# Decoupling the two spins with squares of Cholesky vectors: 6 electrons in 5 orbitals of [CH₂=N···H···NO]⁻ with H1 1.03 Å from N2 and 2.35 Å from N6

The reacting complex [CH₂=N···H···NO]⁻, with H1 1.03 Å from N2 and 2.35 Å from N6, in a straight line. It lies in the xy plane. Bond lengths in Å: N6–O 1.20. We keep 6 electrons in 5 localized RHF/6-31G* orbitals, and freeze the other 26. Filled in the mean field: 1 = sp(N6), 2 = p(N6), 3 = πz(N6–O). Empty: 4 = πz*(N6–O), 5 = σ*(H1–N2). The exchange integrals (pq|pq) listed below are rounded up, to keep the repulsion positive.

H = Σ h_pq E_pq + ½ Σ (pq|rs) (E_pq E_rs − δ_qr E_ps), where E_pq = a†_p↑ a_q↑ + a†_p↓ a_q↓. It is defined by these rounded integrals, in millihartree, with h_pq = h_qp and (pq|rs) = (qp|rs) = (rs|pq). Any others are zero.
h11 = −3093, h22 = −2709, h33 = −2485, h44 = −2543, h55 = −551, h12 = −22, h15 = 146, h25 = −280, h34 = −369
(11|11) = 726, (11|22) = 616, (11|33) = 406, (11|44) = 570, (11|55) = 247, (22|22) = 638, (22|33) = 428, (22|44) = 544, (22|55) = 252, (33|33) = 595, (33|44) = 545, (33|55) = 192, (44|44) = 625, (44|55) = 215, (55|55) = 647
(12|12) = 110, (13|13) = 27, (14|14) = 86, (15|15) = 10, (23|23) = 11, (24|24) = 25, (25|25) = 23, (34|34) = 161, (35|35) = 1, (45|45) = 2
(11|12) = 8, (11|15) = −45, (11|25) = 69, (11|34) = 143, (22|12) = 6, (22|15) = −32, (22|25) = 72, (22|34) = 113, (33|12) = 4, (33|15) = −18, (33|25) = 44, (33|34) = −81, (44|12) = 7, (44|15) = −33, (44|25) = 63, (44|34) = 44, (55|12) = −38, (55|15) = 14, (55|25) = −48, (55|34) = 24
(12|15) = 16, (12|25) = 3, (12|34) = 2, (13|14) = 46, (13|24) = 1, (13|35) = −2, (13|45) = −4, (14|23) = 1, (14|24) = 2, (14|35) = −4, (14|45) = −8, (15|25) = −10, (15|34) = −12, (23|24) = 15, (23|35) = 2, (23|45) = 3, (24|35) = 3, (24|45) = 5, (25|34) = 18, (35|45) = 1

Proved bounds are rounded outwards, and the gaps between them come from the printed numbers. Means, estimates and other approximate numbers below are rounded one at a time, so a list of them can miss its exact total in the last digit, and one that shows as zero may just be small. The bounds and gains that are used to compare choices come from unrounded coefficients, so a proof with rounded ones can differ from them. Choices that are combined are tuned again together, so their gains do not simply add.

The aim is to bound the lowest energy E of 6 electrons from below. Every level has a state with three electrons of each spin. One spin then has 10 states, against 100 for both together. So the plan is to pay for the repulsion between opposite spins with squares, and to solve what is left for each spin exactly.

## A trial state

H is small enough to diagonalize numerically, so we use the ground state and its energy to choose a short trial state, allowing up to seven configurations and 26 determinants in all. For an upper bound, mix these configurations, where |22↑↓0⟩ means a†_1↑ a†_1↓ a†_2↑ a†_2↓ a†_3↑ a†_4↓ acting on the vacuum, and so on:
φ1 = |22200⟩
φ2 = |22020⟩
φ3 = |02220⟩
φ4 = |22↑↓0⟩ − |22↓↑0⟩
φ5 = |2↑↑↓↓⟩ − 2|2↑↓↑↓⟩ + |2↑↓↓↑⟩ + |2↓↑↑↓⟩ − 2|2↓↑↓↑⟩ + |2↓↓↑↑⟩
φ6 = |20220⟩
φ7 = |↑2↑↓↓⟩ − 2|↑2↓↑↓⟩ + |↑2↓↓↑⟩ + |↓2↑↑↓⟩ − 2|↓2↑↓↑⟩ + |↓2↓↑↑⟩
The determinant |22200⟩ has the energy −2·3093 − 2·2709 − 2·2485 + 726 + 638 + 595 + 4·616 + 4·406 + 4·428 − 2·110 − 2·27 − 2·11 = −9111. By the Slater–Condon rules, the lower triangle of ⟨φi|H + 9111|φj⟩ is
φ1: 0
φ2: 161, 888
φ3: 86, 27, 1169
φ4: 2, 252, −92, 1080
φ5: 108, 90, 0, 114, 12678
φ6: 25, 11, 110, −30, −18, 351
φ7: −72, −48, 24, −90, 240, 0, 16296
Take ψ = 200 φ1 − 36 φ2 − 12 φ3 + 7 φ4 − φ5 − 8 φ6 + φ7. Then ⟨ψ|H + 9111|ψ⟩ = −1505730 and ⟨ψ|ψ⟩ = 41626, so E ≤ −9111 − 1505730/41626 ≤ −9147.1.

## The repulsion between the spins

For one spin, let δn1 be the occupation of orbital 1 less its value in φ1, let T12 = a†_1 a_2 + a†_2 a_1, and so on, and let X_pq be δn_p for p = q and T_pq for p < q. Then
H = −4859 + H↑ + H↓ + C, with C = Σ (pq|rs) X_pq↑ X_rs↓.
Here H↑ has all the terms that act only on up electrons, along with the mean field of the down electrons in φ1, and likewise H↓. Eliminate δn5, since the δn add up to zero, and factorize C by Cholesky's method, each time taking the largest remaining diagonal element among the T that excite φ1. Stop when that element is 2 millihartree or less. With the vectors rounded, and their weights lowered to keep the rest positive,
C = 159 L1↑ L1↓ + 84 L2↑ L2↓ + 24 L3↑ L3↓ + 20 L4↑ L4↓ + 5 L5↑ L5↓ + C′
L1 = T34 + 0.74 δn1 + 0.55 δn2 − 0.65 δn3 + 0.12 δn4 + 0.01 T12 − 0.07 T15 + 0.11 T25
L2 = T14 + 0.53 T13 + 0.01 T23 + 0.02 T24 − 0.05 T35 − 0.09 T45
L3 = T24 + 0.01 T14 + 0.6 T23 + 0.12 T35 + 0.21 T45
L4 = T25 + 4.94 δn1 + 5.24 δn2 + 4.9 δn3 + 5.17 δn4 + 0.13 T12 − 0.42 T15 + 0.02 T34
L5 = T15 − 1.63 δn1 + 0.73 δn2 + 0.34 δn3 − 0.39 δn4 + 3.02 T12 − 0.07 T25 − 0.12 T34
Exact elimination shows that the matrix of C′ is positive too, so C′ is a sum of more such terms.

## The plain squares

The square (L↑ + L↓)² shows that L↑ L↓ ≥ −½ L↑² − ½ L↓². Using this for every term cancels the repulsion within each spin too, and leaves each spin the one-electron operator
F = −2279 − 76.5 δn1 + 251.5 δn2 − 24.5 δn3 + 325.5 δn4 + 489.5 δn5 + 11 T12 − 25 T15 + 66.5 T25 − 31.5 T34
Its lowest eigenvalue, rounded down and checked in exact arithmetic, gives Onsager's bound, E ≥ −4859 − 2·2300 = −9459, which is about 311.9 below the upper bound. In φ1, each T_ia from a filled to an empty orbital has ⟨T_ia²⟩ = 1, so these squares have the mean Σ (ia|ia) = 86 + 10 + 25 + 23 + 161 + 1 = 306.

## Squares that nearly vanish

Let A be the anti-Hermitian partner of L, with a†_i a_a − a†_a a_i in place of each such T_ia, and no other terms. Then L + A annihilates φ1. For any w > 0 and any y,
w |L↑ + y A↑ + L↓/4w|² = ½ L↑ L↓ + w |L↑ + y A↑|² + L↓²/16w,
where |B|² = B†B, and the same square with the spins exchanged pays for the other half. The plain square has w = ¼ and y = 0. With y near 1, a larger w lowers φ1 less, but lowers the state that L excites more. Suppose that L has the weight K, and that the state excited by its first T lies Δ above φ1 in F. If nothing else mattered, the best values would be w = √(Δ² + K²)/4K and y = Δ/√(Δ² + K²), and would raise the bound by K + Δ − √(Δ² + K²).

That estimate takes each vector alone, and ignores all other states and terms. The last column is what each really adds to those above it, with every w and y tuned (computed, not proved).

| vector | K | Δ | estimated w | estimated gain | computed gain |
| --- | --- | --- | --- | --- | --- |
| L1 | 159 | 350 | 0.6 | 124.6 | 123.3 |
| L2 | 84 | 402 | 1.2 | 75.3 | 57.5 |
| L3 | 24 | 74 | 0.8 | 20.2 | 1.9 |
| L4 | 20 | 238 | 3.0 | 19.2 | 18.1 |
| L5 | 5 | 566 | 28.3 | 5.0 | 3.0 |

Treat L1, L2 and L4, and keep the plain squares for the rest. Each spin is then left with the matrix F − Σ K (w |L + y A|² + L²/16w − ½ L²). Rounding can spoil the best w and y, so for a proof we tune them three times, with different safety margins, and keep the best rounded set.
Tuning gives (w, y) = (0.27, 1.03) for L1, (w, y) = (0.33, 0.77) for L2 and (w, y) = (0.67, 1.23) for L4. With one spin's occupations written in a row, the lowest diagonal elements of its matrix are then about
11100: −2202, 11010: −2055, 10110: −2204, 01110: −1931, 11001: −1868, 10101: −2179, 10011: −2016, 00111: −1904
Its lowest eigenvector has a weight of about 0.95 on the mean field, and its lowest eigenvalue is at least −2204.6. So E ≥ −4859 − 2·2204.6 = −9268.2.

The lower bound is at most 121.1 below the upper bound. Evaluating each nonnegative part in ψ shows where that slack lies.

| part | slack |
| --- | --- |
| the squares for L1 | 37.1 |
| the squares for L2 | 25.0 |
| the squares for L4 | 6.4 |
| the plain squares for the rest of C | 37.5 |
| each spin's matrix, above its lowest eigenvalue | 15.1 |

## Recentring

Each spin can now move away from the mean field without paying for the repulsion between the two spins' displacements. To make it pay, measure each X from a new centre x. Then
C = Σ (pq|rs) [(X↑ − x)_pq (X↓ − x)_rs + x_pq (X↑ + X↓ − x)_rs].
Treat the first term as before, with the same A, and give each spin its own linear term and half of the constant. The best centres are the means of the X in the lowest state, or mixture of states, that results.

In the present eigenvector, the largest means are about 0.05 for δn5, −0.43 for T25 and 0.10 for T34. With every vector treated, and the centres tuned to suit, going back to the plain square would lose about 9.0 for L3 and 3.6 for L5 (computed, not proved). So treat L3 and L5 too. For that choice, a numerical search leads to the centres −0.01 for δn1, −0.2 for δn2, −0.04 for δn3, 0.24 for δn4, 0.01 for δn5, −0.04 for T12, 0.07 for T15, −0.04 for T25 and 0.1 for T34.
Tuning gives (w, y) = (0.51, 0.9) for L1, (w, y) = (0.92, 0.96) for L2, (w, y) = (0.3, 0.58) for L3, (w, y) = (0.59, 1.14) for L4 and (w, y) = (0.32, 1.1) for L5. With one spin's occupations written in a row, the lowest diagonal elements of its matrix are then about
11100: −2173, 11010: −2166, 10110: −2171, 01110: −2129, 10101: −2079, 10011: −2049, 01011: −1939, 00111: −2055
Its lowest eigenvector has a weight of about 0.98 on the mean field, and its lowest eigenvalue is at least −2173.7. So E ≥ −4859 − 2·2173.7 = −9206.4.

The lower bound is at most 59.3 below the upper bound. Evaluating each nonnegative part in ψ shows where that slack lies.

| part | slack |
| --- | --- |
| the squares for L1 | 10.1 |
| the squares for L2 | 5.6 |
| the squares for L3 | 10.4 |
| the squares for L4 | 6.7 |
| the squares for L5 | 3.4 |
| the plain squares for the rest of C | 20.4 |
| each spin's matrix, above its lowest eigenvalue | 2.5 |
| rounding of the total and of the rows above | 0.2 |

## Result

So −9206.4 ≤ E ≤ −9147.1 is proved for this Hamiltonian. The window is 59.3 millihartree wide, against the 36.1 by which the upper bound lies below the mean-field determinant. Diagonalizing in floating point gives E ≈ −9147.9, which isn't part of the proof.

# The same method for 6 electrons in 5 orbitals of [CH₂=N···H···NO]⁻ with H1 1.06 Å from N2 and 1.76 Å from N6

The reacting complex [CH₂=N···H···NO]⁻, with H1 1.06 Å from N2 and 1.76 Å from N6, in a straight line. It lies in the xy plane. Bond lengths in Å: N6–O 1.20. We keep 6 electrons in 5 localized RHF/6-31G* orbitals, and freeze the other 26. Filled in the mean field: 1 = sp(N6), 2 = p(N6), 3 = πz(N6–O). Empty: 4 = πz*(N6–O), 5 = σ*(H1–N2). The exchange integrals (pq|pq) listed below are rounded up, to keep the repulsion positive.

H = Σ h_pq E_pq + ½ Σ (pq|rs) (E_pq E_rs − δ_qr E_ps), where E_pq = a†_p↑ a_q↑ + a†_p↓ a_q↓. It is defined by these rounded integrals, in millihartree, with h_pq = h_qp and (pq|rs) = (qp|rs) = (rs|pq). Any others are zero.
h11 = −3123, h22 = −2758, h33 = −2507, h44 = −2558, h55 = −907, h12 = −20, h15 = 253, h25 = −336, h34 = −376
(11|11) = 724, (11|22) = 619, (11|33) = 408, (11|44) = 566, (11|55) = 343, (22|22) = 645, (22|33) = 432, (22|44) = 545, (22|55) = 339, (33|33) = 592, (33|44) = 547, (33|55) = 244, (44|44) = 624, (44|55) = 285, (55|55) = 645
(12|12) = 111, (13|13) = 28, (14|14) = 85, (15|15) = 26, (23|23) = 12, (24|24) = 25, (25|25) = 43, (34|34) = 163, (35|35) = 2, (45|45) = 6
(11|12) = 4, (11|15) = −79, (11|25) = 79, (11|34) = 144, (22|12) = 12, (22|15) = −54, (22|25) = 88, (22|34) = 115, (33|12) = 3, (33|15) = −32, (33|25) = 54, (33|34) = −79, (44|12) = 8, (44|15) = −58, (44|25) = 78, (44|34) = 41, (55|12) = −60, (55|15) = 21, (55|25) = −57, (55|34) = 43
(12|15) = 16, (12|25) = 7, (12|34) = 3, (13|14) = 47, (13|23) = 1, (13|24) = 2, (13|35) = −4, (13|45) = −8, (14|23) = 2, (14|24) = 4, (14|35) = −7, (14|45) = −14, (15|25) = −25, (15|34) = −22, (23|24) = 15, (23|35) = 2, (23|45) = 4, (24|35) = 3, (24|45) = 6, (25|34) = 23, (35|45) = 3

The aim is to bound the lowest energy E of 6 electrons from below. Every level has a state with three electrons of each spin. One spin then has 10 states, against 100 for both together.

## A trial state

H is small enough to diagonalize numerically, so we use the ground state and its energy to choose a short trial state, allowing up to seven configurations and 26 determinants in all. For an upper bound, mix these configurations, where |22↑↓0⟩ means a†_1↑ a†_1↓ a†_2↑ a†_2↓ a†_3↑ a†_4↓ acting on the vacuum, and so on:
φ1 = |22200⟩
φ2 = |22020⟩
φ3 = |02220⟩
φ4 = |22↑↓0⟩ − |22↓↑0⟩
φ5 = |2↑↑↓↓⟩ − 2|2↑↓↑↓⟩ + |2↑↓↓↑⟩ + |2↓↑↑↓⟩ − 2|2↓↑↓↑⟩ + |2↓↓↑↑⟩
φ6 = |↑2↑↓↓⟩ − 2|↑2↓↑↓⟩ + |↑2↓↓↑⟩ + |↓2↑↑↓⟩ − 2|↓2↑↓↑⟩ + |↓2↓↑↑⟩
φ7 = |20202⟩
The determinant |22200⟩ has the energy −2·3123 − 2·2758 − 2·2507 + 724 + 645 + 592 + 4·619 + 4·408 + 4·432 − 2·111 − 2·28 − 2·12 = −9281. By the Slater–Condon rules, the lower triangle of ⟨φi|H + 9281|φj⟩ is
φ1: 0
φ2: 163, 874
φ3: 85, 28, 1192
φ4: 2, 242, −94, 1078
φ5: 138, 114, 0, 144, 13536
φ6: −132, −84, 48, −162, 204, 16938
φ7: 43, 0, 0, 0, 114, 0, 2036
Take ψ = 200 φ1 − 37 φ2 − 13 φ3 + 7 φ4 − 2 φ5 + φ6 − 4 φ7. Then ⟨ψ|H + 9281|ψ⟩ = −1591130 and ⟨ψ|ψ⟩ = 41712, so E ≤ −9281 − 1591130/41712 ≤ −9319.1.

## The repulsion between the spins

For one spin, let δn1 be the occupation of orbital 1 less its value in φ1, let T12 = a†_1 a_2 + a†_2 a_1, and so on, and let X_pq be δn_p for p = q and T_pq for p < q. Then
H = −4879 + H↑ + H↓ + C, with C = Σ (pq|rs) X_pq↑ X_rs↓.
Eliminate δn5, since the δn add up to zero, and factorize C by Cholesky's method, each time taking the largest remaining diagonal element among the T that excite φ1. Stop when that element is 2 millihartree or less. With the vectors rounded, and their weights lowered to keep the rest positive,
C = 161 L1↑ L1↓ + 84 L2↑ L2↓ + 39 L3↑ L3↓ + 24 L4↑ L4↓ + 11 L5↑ L5↓ + C′
L1 = T34 + 0.62 δn1 + 0.44 δn2 − 0.75 δn3 − 0.01 δn4 + 0.02 T12 − 0.13 T15 + 0.14 T25
L2 = T14 + 0.55 T13 + 0.02 T23 + 0.05 T24 − 0.08 T35 − 0.16 T45
L3 = T25 + 3.06 δn1 + 3.39 δn2 + 3.21 δn3 + 3.39 δn4 + 0.16 T12 − 0.55 T15 + 0.01 T34
L4 = T24 − 0.01 T13 − 0.01 T14 + 0.6 T23 + 0.13 T35 + 0.27 T45
L5 = T15 − 1.86 δn1 + 0.6 δn2 + 0.01 δn3 − 0.57 δn4 + 1.73 T12 − 0.05 T25 − 0.07 T34
Exact elimination shows that the matrix of C′ is positive too, so C′ is a sum of more such terms.

## The plain squares

The square (L↑ + L↓)² shows that L↑ L↓ ≥ −½ L↑² − ½ L↓². Using this for every term cancels the repulsion within each spin too, and leaves each spin the one-electron operator
F = −2373 − 108 δn1 + 216 δn2 − 41.5 δn3 + 306.5 δn4 + 584 δn5 + 20 T12 − 42.5 T15 + 78.5 T25 − 29.5 T34
Its lowest eigenvalue, rounded down and checked in exact arithmetic, gives Onsager's bound, E ≥ −4879 − 2·2393.6 = −9666.2, which is about 347.1 below the upper bound. In φ1, each T_ia from a filled to an empty orbital has ⟨T_ia²⟩ = 1, so these squares have the mean Σ (ia|ia) = 85 + 26 + 25 + 43 + 163 + 2 = 344.

## Squares that nearly vanish

The last column is what each really adds to those above it, with every w and y tuned (computed, not proved).

| vector | K | Δ | estimated w | estimated gain | computed gain |
| --- | --- | --- | --- | --- | --- |
| L1 | 161 | 348 | 0.6 | 125.6 | 125.6 |
| L2 | 84 | 414.5 | 1.3 | 75.6 | 68.8 |
| L3 | 39 | 368 | 2.4 | 36.9 | 34.6 |
| L4 | 24 | 90.5 | 1.0 | 20.9 | 5.2 |
| L5 | 11 | 692 | 15.7 | 10.9 | 7.2 |

Treat L1, L2, L3, L4 and L5, and keep the plain squares for the rest.
Tuning gives (w, y) = (0.39, 0.95) for L1, (w, y) = (0.45, 0.88) for L2, (w, y) = (0.79, 1.12) for L3, (w, y) = (0.28, −0.51) for L4 and (w, y) = (0.29, 1.08) for L5. With one spin's occupations written in a row, the lowest diagonal elements of its matrix are then about
11100: −2271, 11010: −2191, 10110: −2271, 01110: −2053, 11001: −1882, 10101: −2214, 10011: −2115, 00111: −2012
Its lowest eigenvector has a weight of about 0.99 on the mean field, and its lowest eigenvalue is at least −2273.1. So E ≥ −4879 − 2·2273.1 = −9425.2.

The lower bound is at most 106.1 below the upper bound.

| part | slack |
| --- | --- |
| the squares for L1 | 17.6 |
| the squares for L2 | 15.5 |
| the squares for L3 | 9.1 |
| the squares for L4 | 39.7 |
| the squares for L5 | 5.4 |
| the plain squares for the rest of C | 9.0 |
| each spin's matrix, above its lowest eigenvalue | 9.7 |
| rounding of the total and of the rows above | 0.1 |

## Recentring

Each spin can now move away from the mean field without paying for the repulsion between the two spins' displacements. To make it pay, measure each X from a new centre x.

In the present eigenvector, the largest means are about 0.02 for T15, −0.07 for T25 and 0.05 for T34. A numerical search leads to the centres −0.01 for δn1, −0.2 for δn2, −0.04 for δn3, 0.23 for δn4, 0.02 for δn5, −0.04 for T12, 0.08 for T15, −0.01 for T25 and 0.1 for T34.
Tuning gives (w, y) = (0.49, 0.92) for L1, (w, y) = (0.84, 0.91) for L2, (w, y) = (0.73, 1.02) for L3, (w, y) = (0.31, 0.6) for L4 and (w, y) = (0.42, 1.05) for L5. With one spin's occupations written in a row, the lowest diagonal elements of its matrix are then about
11100: −2251, 11010: −2246, 10110: −2248, 01110: −2166, 10101: −2119, 10011: −2092, 01011: −1911, 00111: −2055
Its lowest eigenvector has a weight of about 0.81 on the mean field, and its lowest eigenvalue is at least −2252.9. So E ≥ −4879 − 2·2252.9 = −9384.8.

The lower bound is at most 65.7 below the upper bound.

| part | slack |
| --- | --- |
| the squares for L1 | 10.4 |
| the squares for L2 | 6.9 |
| the squares for L3 | 10.0 |
| the squares for L4 | 11.6 |
| the squares for L5 | 5.0 |
| the plain squares for the rest of C | 17.8 |
| each spin's matrix, above its lowest eigenvalue | 3.9 |
| rounding of the total and of the rows above | 0.1 |

## Result

So −9384.8 ≤ E ≤ −9319.1 is proved for this Hamiltonian. The window is 65.7 millihartree wide, against the 38.1 by which the upper bound lies below the mean-field determinant. Diagonalizing in floating point gives E ≈ −9321.3, which isn't part of the proof.

# The same method for 6 electrons in 5 orbitals of [CH₂=N···H···NO]⁻ with H1 1.25 Å from N2 and 1.29 Å from N6

The reacting complex [CH₂=N···H···NO]⁻, with H1 1.25 Å from N2 and 1.29 Å from N6, in a straight line. Bond lengths in Å: N6–O 1.20. We keep 6 electrons in 5 localized RHF/6-31G* orbitals, and freeze the other 26. Filled in the mean field: 1 = σ(H1–N6), 2 = sp(N6), 3 = π(N6–O). Empty: 4 = π*(N6–O), 5 = σ*(N2–H1–N6). The exchange integrals (pq|pq) listed below are rounded up, to keep the repulsion positive.

H = Σ h_pq E_pq + ½ Σ (pq|rs) (E_pq E_rs − δ_qr E_ps), where E_pq = a†_p↑ a_q↑ + a†_p↓ a_q↓. It is defined by these rounded integrals, in millihartree, with h_pq = h_qp and (pq|rs) = (qp|rs) = (rs|pq). Any others are zero.
h11 = −3087, h22 = −3036, h33 = −2570, h44 = −2599, h55 = −1450, h12 = −179, h15 = −486, h25 = 3, h34 = −395
(11|11) = 768, (11|22) = 539, (11|33) = 422, (11|44) = 538, (11|55) = 557, (22|22) = 782, (22|33) = 428, (22|44) = 560, (22|55) = 379, (33|33) = 588, (33|44) = 553, (33|55) = 310, (44|44) = 620, (44|55) = 374, (55|55) = 639
(12|12) = 32, (13|13) = 19, (14|14) = 45, (15|15) = 119, (23|23) = 23, (24|24) = 60, (25|25) = 17, (34|34) = 169, (35|35) = 5, (45|45) = 12
(11|12) = 24, (11|15) = 108, (11|25) = 24, (11|34) = 128, (22|12) = 14, (22|15) = 127, (22|25) = −16, (22|34) = 138, (33|12) = −10, (33|15) = 74, (33|25) = −12, (33|34) = −74, (44|12) = 10, (44|15) = 117, (44|25) = −3, (44|34) = 35, (55|12) = 6, (55|15) = −48, (55|25) = 30, (55|34) = 72
(12|15) = 10, (12|25) = 18, (12|34) = 15, (13|14) = 28, (13|23) = 9, (13|24) = 16, (13|35) = 7, (13|45) = 12, (14|23) = 15, (14|24) = 29, (14|35) = 11, (14|45) = 20, (15|25) = −9, (15|34) = 42, (23|24) = 35, (23|35) = 2, (23|45) = 6, (24|35) = 5, (24|45) = 12, (25|34) = 5, (35|45) = 6

The aim is to bound the lowest energy E of 6 electrons from below. Every level has a state with three electrons of each spin. One spin then has 10 states, against 100 for both together.

## A trial state

H is small enough to diagonalize numerically, so we use the ground state and its energy to choose a short trial state, allowing up to seven configurations and 26 determinants in all. For an upper bound, mix these configurations, where |22↑↓0⟩ means a†_1↑ a†_1↓ a†_2↑ a†_2↓ a†_3↑ a†_4↓ acting on the vacuum, and so on:
φ1 = |22200⟩
φ2 = |22020⟩
φ3 = |02202⟩
φ4 = |20220⟩
φ5 = |↑2↑↓↓⟩ − 2|↑2↓↑↓⟩ + |↑2↓↓↑⟩ + |↓2↑↑↓⟩ − 2|↓2↑↓↑⟩ + |↓2↓↑↑⟩
φ6 = |22↑↓0⟩ − |22↓↑0⟩
φ7 = |02220⟩
The determinant |22200⟩ has the energy −2·3087 − 2·3036 − 2·2570 + 768 + 782 + 588 + 4·539 + 4·422 + 4·428 − 2·32 − 2·19 − 2·23 = −9840. By the Slater–Condon rules, the lower triangle of ⟨φi|H + 9840|φj⟩ is
φ1: 0
φ2: 169, 840
φ3: 119, 0, 2115
φ4: 60, 23, 0, 890
φ5: 252, 180, 180, 0, 16650
φ6: 0, 218, 0, −70, 252, 1076
φ7: 45, 19, 12, 32, −72, −56, 1080
Take ψ = 200 φ1 − 39 φ2 − 11 φ3 − 11 φ4 − 3 φ5 + 7 φ6 − 7 φ7. Then ⟨ψ|H + 9840|ψ⟩ = −1981145 and ⟨ψ|ψ⟩ = 42018, so E ≤ −9840 − 1981145/42018 ≤ −9887.1.

## The repulsion between the spins

For one spin, let δn1 be the occupation of orbital 1 less its value in φ1, let T12 = a†_1 a_2 + a†_2 a_1, and so on, and let X_pq be δn_p for p = q and T_pq for p < q. Then
H = −4916 + H↑ + H↓ + C, with C = Σ (pq|rs) X_pq↑ X_rs↓.
Eliminate δn5, since the δn add up to zero, and factorize C by Cholesky's method, each time taking the largest remaining diagonal element among the T that excite φ1. With the vectors rounded, and their weights lowered to keep the rest positive,
C = 168 L1↑ L1↓ + 107 L2↑ L2↓ + 59 L3↑ L3↓ + 31 L4↑ L4↓ + 15 L5↑ L5↓ + 2 L6↑ L6↓ + C′
L1 = T34 + 0.33 δn1 + 0.39 δn2 − 0.86 δn3 − 0.22 δn4 + 0.09 T12 + 0.25 T15 + 0.03 T25
L2 = T15 + 1.31 δn1 + 1.46 δn2 + 1.46 δn3 + 1.61 δn4 + 0.06 T12 − 0.09 T25
L3 = T24 + 0.27 T13 + 0.48 T14 + 0.58 T23 + 0.08 T35 + 0.2 T45
L4 = T14 + 0.65 T13 − 0.05 T23 + 0.02 T24 + 0.28 T35 + 0.46 T45
L5 = T25 + 0.31 δn1 − 2.12 δn2 − 1.48 δn3 − 1.03 δn4 + 1.13 T12 − 0.04 T15
L6 = T35 + 0.04 T13 + 0.02 T14 − 0.14 T23 + 0.05 T24 + 0.49 T45
Exact elimination shows that the matrix of C′ is positive too, so C′ is a sum of more such terms.

## The plain squares

The square (L↑ + L↓)² shows that L↑ L↓ ≥ −½ L↑² − ½ L↓². Using this for every term cancels the repulsion within each spin too, and leaves each spin the one-electron operator
F = −2669.5 − 120.5 δn1 + 5 δn2 − 96 δn3 + 250 δn4 + 646 δn5 − 156.5 T12 + 79.5 T15 − 24 T25 − 26 T34
Its lowest eigenvalue, rounded down and checked in exact arithmetic, gives Onsager's bound, E ≥ −4916 − 2·2682.2 = −10280.4, which is about 393.3 below the upper bound. In φ1, each T_ia from a filled to an empty orbital has ⟨T_ia²⟩ = 1, so these squares have the mean Σ (ia|ia) = 45 + 119 + 60 + 17 + 169 + 5 = 415.

## Squares that nearly vanish

The last column is what each really adds to those above it, with every w and y tuned (computed, not proved).

| vector | K | Δ | estimated w | estimated gain | computed gain |
| --- | --- | --- | --- | --- | --- |
| L1 | 168 | 346 | 0.6 | 129.4 | 132.0 |
| L2 | 107 | 766.5 | 1.8 | 99.6 | 106.9 |
| L3 | 59 | 245 | 1.1 | 52.0 | 55.3 |
| L4 | 31 | 370.5 | 3.0 | 29.7 | 10.2 |
| L5 | 15 | 641 | 10.7 | 14.8 | 8.8 |
| L6 | 2 | 742 | 92.8 | 2.0 | 1.5 |

Treat L1, L2, L3, L4 and L5, and keep the plain squares for the rest.
Tuning gives (w, y) = (0.5, 0.88) for L1, (w, y) = (0.87, 1.03) for L2, (w, y) = (0.33, 0.68) for L3, (w, y) = (0.29, 0.61) for L4 and (w, y) = (0.33, 1.12) for L5. With one spin's occupations written in a row, the lowest diagonal elements of its matrix are then about
11100: −2525, 11010: −2513, 10110: −2421, 01110: −2328, 10101: −2082, 01101: −2262, 01011: −2234, 00111: −2173
Its lowest eigenvector has a weight of about 0.99 on the mean field, and its lowest eigenvalue is at least −2527.3. So E ≥ −4916 − 2·2527.3 = −9970.6.

The lower bound is at most 83.5 below the upper bound.

| part | slack |
| --- | --- |
| the squares for L1 | 9.8 |
| the squares for L2 | 9.8 |
| the squares for L3 | 24.9 |
| the squares for L4 | 14.6 |
| the squares for L5 | 6.4 |
| the plain squares for the rest of C | 11.3 |
| each spin's matrix, above its lowest eigenvalue | 6.5 |
| rounding of the total and of the rows above | 0.2 |

## Recentring

Each spin can now move away from the mean field without paying for the repulsion between the two spins' displacements. To make it pay, measure each X from a new centre x.

In the present eigenvector, the largest means are about −0.09 for T15, 0.07 for T25 and 0.16 for T34. With every vector treated, and the centres tuned to suit, going back to the plain square would lose about 1.6 for L6 (computed, not proved). So treat the same vectors as before. For that choice, a numerical search leads to the centres −0.06 for δn1, −0.1 for δn2, −0.05 for δn3, 0.2 for δn4, 0.01 for δn5, 0.14 for T12, −0.05 for T15 and 0.08 for T34.
Tuning gives (w, y) = (0.49, 0.87) for L1, (w, y) = (1, 1) for L2, (w, y) = (0.56, 0.87) for L3, (w, y) = (0.49, 0.93) for L4 and (w, y) = (0.5, 1.02) for L5. With one spin's occupations written in a row, the lowest diagonal elements of its matrix are then about
11100: −2515, 11010: −2502, 10110: −2448, 01110: −2366, 01101: −2322, 10011: −2118, 01011: −2322, 00111: −2302
Its lowest eigenvector has a weight of about 0.99 on the mean field, and its lowest eigenvalue is at least −2517.3. So E ≥ −4916 − 2·2517.3 = −9950.6.

The lower bound is at most 63.5 below the upper bound.

| part | slack |
| --- | --- |
| the squares for L1 | 9.4 |
| the squares for L2 | 8.3 |
| the squares for L3 | 11.8 |
| the squares for L4 | 6.7 |
| the squares for L5 | 5.9 |
| the plain squares for the rest of C | 16.5 |
| each spin's matrix, above its lowest eigenvalue | 4.9 |

## Result

So −9950.6 ≤ E ≤ −9887.1 is proved for this Hamiltonian. The window is 63.5 millihartree wide, against the 47.1 by which the upper bound lies below the mean-field determinant. Diagonalizing in floating point gives E ≈ −9889.2, which isn't part of the proof.